Three-spin clusters in a Heisenberg magnet on an infinite decorated chain of four sites per cell

Site i has spin sᵢ and spin vector Sᵢ (ħ = 1). H is the sum of h over all shifts of the site numbers by multiples of 4. Enclose the ground-state energy per cell, e₀, for
  (a) h = 4S₁·S₂ + 2S₁·S₄ + S₁·S₅ + 2S₃·S₄ + S₃·S₈ + S₄·S₇, with all spins 1/2
  (b) h = 2S₁·S₂ + S₁·S₄ + S₁·S₅ + S₃·S₄ + S₃·S₈ + 3S₄·S₇, with all spins 1/2
  (c) h = 3S₁·S₂ − S₁·S₄ − S₁·S₅ + 3S₃·S₄ + S₃·S₈ + 3S₄·S₇, with all spins 1/2
  (d) h = S₁·S₂ − S₁·S₄ − S₁·S₅ + S₃·S₄ − S₃·S₈ + 3S₄·S₇, with all spins 1/2

Bounds are rounded outwards (lower ones down, upper ones up). Percentages come from the rounded numbers as printed.

(a) Giving each term its own lowest eigenvalue, e₀ ≥ −33/4. On the doublets of three spins ½, the swaps 2Sᵢ·Sⱼ + ½ act as reflections in mirrors 60° apart. So a cluster with couplings u, v, w has the levels −(u + v + w)/4 ± R/2, with R² = u² + v² + w² − uv − uw − vw, and a quartet at (u + v + w)/4. Translates of a term count as the same term. Split h into these parts:
  (8/3)S₁·S₂ + 2S₁·S₄ has R² = 64/9 + 4 − 16/3 = 52/9, minimum −7/6 − √13/3
  (4/3)S₁·S₂ + S₁·S₅ has R² = 16/9 + 1 − 4/3 = 13/9, minimum −7/12 − √13/6
  S₃·S₄ + S₄·S₇ has R² = 1 + 1 − 1 = 1, minimum −1
  S₃·S₄ + S₃·S₈ has R² = 1, minimum −1
The shared terms add up: 8/3 + 4/3 = 4 for S₁·S₂; 1 + 1 = 2 for S₃·S₄. So e₀ ≥ −15/4 − √13/2 ≥ −5.5528.

For an upper bound, take the state, repeated every four sites, with
  the singlets S₁·S₂ = S₃·S₄ = −3/4
A bond between separate factors of the state gives ⟨Sᵢᶻ⟩⟨Sⱼᶻ⟩. This gives ⟨h⟩ = 4·(−3/4) + 2·(−3/4) = −9/2 = −4.5.

Hence −5.5528 ≤ e₀ ≤ −4.5, a gap of 23% of the trial energy's depth below the spectrum's mean (at 0). A ring of 12 sites gives −4.919 (uncertified).

(b) Term by term, e₀ ≥ −27/4. Split h into these parts:
  (2/3)S₁·S₂ + (1/2)S₁·S₄ has R² = 4/9 + 1/4 − 1/3 = 13/36, minimum −7/24 − √13/12
  (4/3)S₁·S₂ + S₁·S₅ has R² = 13/9, minimum −7/12 − √13/6
  (1/2)S₁·S₄ + (2/3)S₄·S₇ has R² = 1/4 + 4/9 − 1/3 = 13/36, minimum −7/24 − √13/12
  S₃·S₄ + (4/3)S₄·S₇ has R² = 1 + 16/9 − 4/3 = 13/9, minimum −7/12 − √13/6
  S₃·S₈ + S₈·S₁₁ has R² = 1, minimum −1
Here 2/3 + 4/3 = 2 for S₁·S₂; 1/2 + 1/2 = 1 for S₁·S₄; 2/3 + 4/3 + 1 = 3 for S₄·S₇. So e₀ ≥ −11/4 − √13/2 ≥ −4.5528.

For an upper bound, take the state, repeated every four sites, with
  the singlets S₁·S₂ = S₄·S₇ = −3/4
This gives ⟨h⟩ = 2·(−3/4) + 3·(−3/4) = −15/4 = −3.75.

Hence −4.5528 ≤ e₀ ≤ −3.75, a gap of 21% of the trial energy's depth below the spectrum's mean (at 0). A ring of 12 sites gives −3.998.

(c) Term by term, e₀ ≥ −8. Split h into these parts:
  (3/2)S₁·S₂ − S₁·S₄ has R² = 9/4 + 1 + 3/2 = 19/4, minimum −1/8 − √19/4
  (3/2)S₁·S₂ − S₁·S₅ has R² = 19/4, minimum −1/8 − √19/4
  (5/2)S₃·S₄ + (5/2)S₄·S₇ has R² = 25/4 + 25/4 − 25/4 = 25/4, minimum −5/2
  (1/2)S₃·S₄ + (1/2)S₃·S₈ has R² = 1/4 + 1/4 − 1/4 = 1/4, minimum −1/2
  (1/2)S₃·S₈ + (1/2)S₈·S₁₁ has R² = 1/4, minimum −1/2
Here 3/2 + 3/2 = 3 for S₁·S₂; 5/2 + 1/2 = 3 for S₃·S₄, S₄·S₇; 1/2 + 1/2 = 1 for S₃·S₈. So e₀ ≥ −15/4 − √19/2 ≥ −5.9295.

For an upper bound, take the state, repeated every eight sites, with
  S₈ + S₁₂ (spin 1) and S₇ + S₁₁ (spin 1) coupled to spin 0, with scalar product −2
  the singlets S₁·S₂ = S₅·S₆ = −3/4
In a group of sites at its largest spin p, Sᵢ acts as sᵢ/p times the group's spin, and an inner bond gives sᵢsⱼ. Two cells give e₀ ≤ [3·(−3/4) + 3·(−1/2) + 3·(−3/4) + 3·(−1/2) − 1/2 + 3·(−1/2)]/2 = −19/4 = −4.75.

Hence −5.9295 ≤ e₀ ≤ −4.75, a gap of 25% of the trial energy's depth below the spectrum's mean (at 0). A ring of 12 sites gives −5.368.

(d) Term by term, e₀ ≥ −9/2. Split h into these parts:
  (1/3)S₁·S₂ − (1/2)S₁·S₄ has R² = 1/9 + 1/4 + 1/6 = 19/36, minimum 1/24 − √19/12
  (2/3)S₁·S₂ − S₁·S₅ has R² = 4/9 + 1 + 2/3 = 19/9, minimum 1/12 − √19/6
  −(1/2)S₁·S₄ + (1/3)S₄·S₇ has R² = 1/4 + 1/9 + 1/6 = 19/36, minimum 1/24 − √19/12
  S₃·S₄ + 2S₄·S₇ has R² = 1 + 4 − 2 = 3, minimum −3/4 − √3/2
  −S₃·S₈ + (2/3)S₈·S₁₁ has R² = 1 + 4/9 + 2/3 = 19/9, minimum 1/12 − √19/6
Here 1/3 + 2/3 = 1 for S₁·S₂; −1/2 − 1/2 = −1 for S₁·S₄; 1/3 + 2 + 2/3 = 3 for S₄·S₇. So e₀ ≥ −1/2 − √3/2 − √19/2 ≥ −3.5455.

For an upper bound, take the state, repeated every four sites, with
  the singlets S₁·S₂ = S₄·S₇ = −3/4
This gives ⟨h⟩ = −3/4 + 3·(−3/4) = −3.

Hence −3.5455 ≤ e₀ ≤ −3, a gap of 18% of the trial energy's depth below the spectrum's mean (at 0). A ring of 12 sites gives −3.125.